Four quantum particles joined as a tree with two leaves: bounds from springs

Four distinguishable particles of mass 1, except that number 4 has mass 4, move in the two-dimensional continuum at zero total momentum. They are bonded along 12, 14, 23, and H = Σpᵢ²/2mᵢ + Σ_bonds v(r), with ħ = 1. Bound the ground-state energy E for v = √r and v = r⁴.

Bounds are rounded outwards (lower ones down, upper ones up), and the constants in their formulas in the safe direction. Percentages come from the printed numbers.

If the kinetic energy is at least Σap², with each p conjugate to its bond, then E is at least the sum of the lowest levels e(a) of ap² + v. The naive split divides each particle's 1/2m equally among its bonds. Any springs kr²/2 on the bonds give a split that wastes nothing: if their ground state has ⟨r²⟩ = D on a bond, then a = kD²/2 and p = Σₗ⟨rₗ·r⟩pₗ/⟨r²⟩ (optimized Hall–Post). In the tables D, a and e are rounded down in turn, and sums count each bond of a row. For k = 1 the normal modes' z = ω² solve 4z³ − 21z² + 28z − 7 = 0, and are 0.324, 1.65, 3.28, so Σω = ΣD ≈ 3.66.
bonds | naive a | D | a
12 | 1/4 + 1/4 = 1/2 | 1.28381 | 0.82408
14 | 1/4 + 1/8 = 3/8 | 1.02260 | 0.52285
23 | 1/4 + 1/2 = 3/4 | 1.35710 | 0.92086

For v = √r, scaling gives e(a) ≥ 1.51575 a^(1/5). The best springs obey k ∝ 1/D^(3/4), solved by iteration (0.03 s) and rounded.
bond | naive e | e at k = 1 | tuned k | D | a | e
12 | 1.3195 | 1.45821 | 0.78 | 1.44342 | 0.81254 | 1.45410
14 | 1.2457 | 1.33138 | 1 | 1.03439 | 0.53498 | 1.33750
23 | 1.4310 | 1.49096 | 0.72 | 1.59511 | 0.91597 | 1.48937
Summing over bonds gives E ≥ 3.9962 (naive), 4.28055 (k = 1) and 4.28097 (tuned k). Parabolas α + 0.317 kr²/2 that touch v lie above it, so envelope theory gives Σα + Σω ≤ 2.7956 + 3.3088 × √0.317, and E ≤ 4.6586. A Gaussian with variances sD has ⟨H⟩ ≤ 0.82719/s + 3.4800 s^(1/4), so E ≤ 4.3064 at s = 0.96. Write it as exp(−ρ²/4s). Any function of this hyperradius ρ sees at most −0.55146∇² + 2.2959 √ρ in 6 dimensions, the operator that reproduces those terms, so E ≤ 4.2956. On a tree, a product of two-body ground states has no cross terms, so E ≤ 2 e(1) + e(5/8) ≤ 4.4113, as e(1) ≤ 1.51576. A sum of 50 Gaussians reaches 4.2843 (5.3 s).
Thus 4.28097 ≤ E ≤ 4.2843. Relative to the best upper bound, the three splits fall short by 6.7%, 0.088% and 0.078%, and the envelope misses by 8.7%. Tuning the springs closes 11% of the gap left at k = 1.

For v = r⁴, scaling gives e(a) ≥ 2.34482 a^(2/3). The best springs obey k ∝ D, solved by iteration (0.02 s) and rounded.
bond | naive e | e at k = 1 | tuned k | D | a | e
12 | 1.4771 | 2.06105 | 0.97 | 1.31001 | 0.83232 | 2.07476
14 | 1.2193 | 1.52181 | 0.82 | 1.12008 | 0.51437 | 1.50531
23 | 1.9356 | 2.21941 | 1 | 1.35867 | 0.92299 | 2.22283
Summing over bonds gives E ≥ 4.6320 (naive), 5.80227 (k = 1) and 5.80290 (tuned k). Parabolas α + 3.09 kr²/2 that touch v lie below it, so envelope theory gives Σα + Σω ≥ −1.5596 + 3.5478 × √3.09, and E ≥ 4.6768. A Gaussian with variances sD has ⟨H⟩ ≤ 0.88697/s + 38.534 s², so E ≤ 5.8929 at s = 0.226. Functions of its hyperradius see at most −0.59132∇² + 0.80280 ρ⁴ in 6 dimensions, so E ≤ 5.8458. On a tree, a product of two-body ground states has no cross terms, so E ≤ 2 e(1) + e(5/8) ≤ 6.4038, as e(1) ≤ 2.34483. A sum of 50 Gaussians reaches 5.8110 (1 s).
Thus 5.80290 ≤ E ≤ 5.8110. Relative to the best upper bound, the three splits fall short by 20%, 0.15% and 0.14%, and the envelope misses by 20%. Tuning the springs closes 7% of the gap left at k = 1.